The order of the levels of a one-electron model of Ar

In the continuum in three dimensions, H = −½∇² + V(r) in atomic units, with V(r) = −(1 + 17/(1 + 2.4(e^(1.4r) − 1)))/r. The parameters are round model values. A level's label starts with its number of radial nodes plus ℓ + 1. In what order do the bound levels come, as 18 spin-½ particles fill them, and how short a proof does each step have?

Bounds are rounded outwards (lower ones down, upper ones up), and each staircase's heights away from the curve that it bounds, sometimes with an extra margin. Gaps between levels come from the printed numbers.

At a fixed energy ε, w = √r times the radial function obeys w″ = Qw in the variable ln r, with Q = (ℓ + ½)² + 2r²(V − ε). By Sturm's theorem its zeros count the sector's levels below ε, and raising Q can only remove zeros. So a staircase above Q can prove that one level is below ε, and a staircase below Q that the next is above. The table lists consecutive levels from a validated integration, with the running number of states. It then gives the gap to the next level, between the middles of their intervals and relative to the lower one's binding energy, a separating ε, and the fewest steps found for the two staircases, with at most 60 each and round radii.

level | E between | states | gap | ε | steps
1s | −115.0 and −114.9 | 2 | 91% | −42 | 5 + 4
2s | −10.60 and −10.59 | 4 | 21% | −9 | 45 + 41
2p | −8.324 and −8.323 | 10 | 90% | −5 | 9 + 5
3s | −0.8122 and −0.8121 | 12 | 55% | −0.5 | 26 + 28
3p | −0.3679 and −0.3678 | 18 | 64% | −0.2 | 14 + 14
4s | −0.1314 and −0.1313 | 20 | 35% | −0.1 | 18 + 15
4p | −0.08544 and −0.08543 | 26 | 33% | −0.066 | 12 + 4
3d | −0.057292 and −0.057291 | 36 | 0.92% | – | none found
5s | −0.056764 and −0.056763 | 38 | – | – | –
In this model the 18 particles close the 3p shell, at least 0.236 below 4s.

Three of these pairs of staircases are written out below. On a step of height ±k², let a be k times its length in ln r. Then y = w′/w becomes k(y + k tanh a)/(k + y tanh a) for +k², and k(y − k tan a)/(k + y tan a) for −k². A finite first step starts w at y = k, and the last step adds a zero if it's entered with y < −k. A wall is an infinitely high step, which starts w at zero or ends the count. Each row gives the radius where a step ends, its height (proved in interval arithmetic), a, the new y and the zeros so far. The proof itself uses unrounded a and y.

For 3p < −0.2, Q = 2.25 − 2r + 0.4r² − 170r/(12e^(1.4r) − 7), and a staircase above Q must give at least two zeros:
r | height | a | y | zeros
0.054 | 2.26 | – | 1.503 | 0
0.092 | 0.6 | 0.4127 | 1.027 | 0
0.13 | −0.28 | 0.1830 | 0.6837 | 0
0.17 | −0.99 | 0.2669 | 0.3465 | 0
0.225 | −1.59 | 0.3534 | −0.1078 | 0
0.32 | −2.23 | 0.5260 | −1.017 | 0
1.3 | −2.96 | 2.412 | 0.3413 | 1
1.65 | −2.42 | 0.3709 | −0.2429 | 1
2.05 | −1.87 | 0.2968 | −0.6992 | 1
2.65 | −1.17 | 0.2777 | −1.235 | 1
3.5 | −0.22 | 0.1305 | −1.981 | 1
4.8 | 1.79 | 0.4226 | −3.539 | 1
7.3 | 8.97 | 1.256 | 234.0 | 2
∞ | wall | – | – | 2

For 4s > −0.2, Q = 0.25 − 2r + 0.4r² − 170r/(12e^(1.4r) − 7), and a staircase below Q must give at most three zeros:
r | height | a | y | zeros
0.0036 | 0.12 | – | 0.3464 | 0
0.0096 | −0.09 | 0.2942 | 0.1893 | 0
0.0175 | −0.35 | 0.3552 | −0.02699 | 0
0.0275 | −0.66 | 0.3672 | −0.3439 | 0
0.041 | −1.06 | 0.4112 | −0.9280 | 0
0.065 | −1.68 | 0.5973 | −3.527 | 0
0.175 | −3.66 | 1.895 | 0.3344 | 1
0.255 | −4.51 | 0.7995 | −1.592 | 1
1.9 | −5.73 | 4.807 | 2.948 | 3
2.75 | −4.07 | 0.7459 | 0.4611 | 3
3.7 | −3.07 | 0.5199 | −0.4709 | 3
5 | −1.98 | 0.4237 | −1.302 | 3
6.8 | 0.18 | 0.1305 | −2.072 | 3
∞ | 5.13 | – | k ≈ 2.265 | 3

For 4s < −0.1, Q = 0.25 − 2r + 0.2r² − 170r/(12e^(1.4r) − 7), and a staircase above Q must give at least four zeros:
r | height | a | y | zeros
0.0063 | 0.26 | – | 0.5099 | 0
0.014 | 0.03 | 0.1383 | 0.3800 | 0
0.023 | −0.23 | 0.2381 | 0.2211 | 0
0.032 | −0.52 | 0.2381 | 0.04284 | 0
0.042 | −0.79 | 0.2417 | −0.1742 | 0
0.054 | −1.08 | 0.2612 | −0.4732 | 0
0.074 | −1.4 | 0.3728 | −1.109 | 0
0.185 | −1.89 | 1.260 | 3.567 | 1
0.265 | −3.79 | 0.6996 | 0.7586 | 1
0.36 | −4.6 | 0.6571 | −0.7040 | 1
1.4 | −5.2 | 3.097 | −0.5940 | 2
5.9 | −4.57 | 3.075 | −0.4435 | 3
7.1 | −3.87 | 0.3642 | −1.306 | 3
8.4 | −2.43 | 0.2621 | −2.223 | 3
10 | 0.26 | 0.08890 | −3.551 | 3
12.5 | 6.51 | 0.5693 | −7.898 | 3
19 | 34.46 | 2.458 | 6.485 | 4
∞ | wall | – | – | 4

For 4p > −0.1, Q = 2.25 − 2r + 0.2r² − 170r/(12e^(1.4r) − 7), and a staircase below Q must give at most two zeros:
r | height | a | y | zeros
0.063 | 0.37 | – | 0.6083 | 0
0.086 | −0.16 | 0.1245 | 0.4690 | 0
0.11 | −0.65 | 0.1984 | 0.2747 | 0
0.14 | −1.16 | 0.2597 | −0.01076 | 0
0.175 | −1.67 | 0.2884 | −0.3951 | 0
0.22 | −2.19 | 0.3387 | −1.011 | 0
0.295 | −2.83 | 0.4935 | −2.832 | 0
1.1 | −3.82 | 2.572 | −0.8204 | 1
1.85 | −3.53 | 0.9768 | −10.19 | 1
6.8 | −2.83 | 2.190 | −0.8240 | 2
8 | −2.11 | 0.2361 | −1.359 | 2
9.4 | −0.96 | 0.1580 | −1.945 | 2
11 | 1.12 | 0.1663 | −2.539 | 2
13.5 | 4.44 | 0.4315 | −3.299 | 2
∞ | 11.69 | – | k ≈ 3.419 | 2

For 4p < −0.066, Q = 2.25 − 2r + 0.132r² − 170r/(12e^(1.4r) − 7), and a staircase above Q must give at least three zeros:
r | height | a | y | zeros
0.064 | 2.26 | – | 1.503 | 0
0.11 | 0.35 | 0.3204 | 0.9436 | 0
0.16 | −0.64 | 0.2998 | 0.5103 | 0
0.22 | −1.46 | 0.3848 | 0.01792 | 0
0.32 | −2.19 | 0.5545 | −0.8919 | 0
5.4 | −2.98 | 4.878 | 2.306 | 2
9.7 | −4.73 | 1.274 | −1.075 | 2
11.5 | −3.29 | 0.3088 | −2.040 | 2
13.5 | −0.69 | 0.1332 | −3.206 | 2
16.5 | 5.19 | 0.4572 | −5.606 | 2
22.5 | 24.08 | 1.522 | 29.78 | 3
∞ | wall | – | – | 3

For 3d > −0.066, Q = 6.25 − 2r + 0.132r² − 170r/(12e^(1.4r) − 7), and a staircase below Q must give no zeros:
r | height | a | y | zeros
4 | 0.14 | – | 0.3742 | 0
12 | −1.33 | 1.267 | −1.624 | 0
16 | 1.25 | 0.3216 | −2.327 | 0
∞ | 8.04 | – | k ≈ 2.835 | 0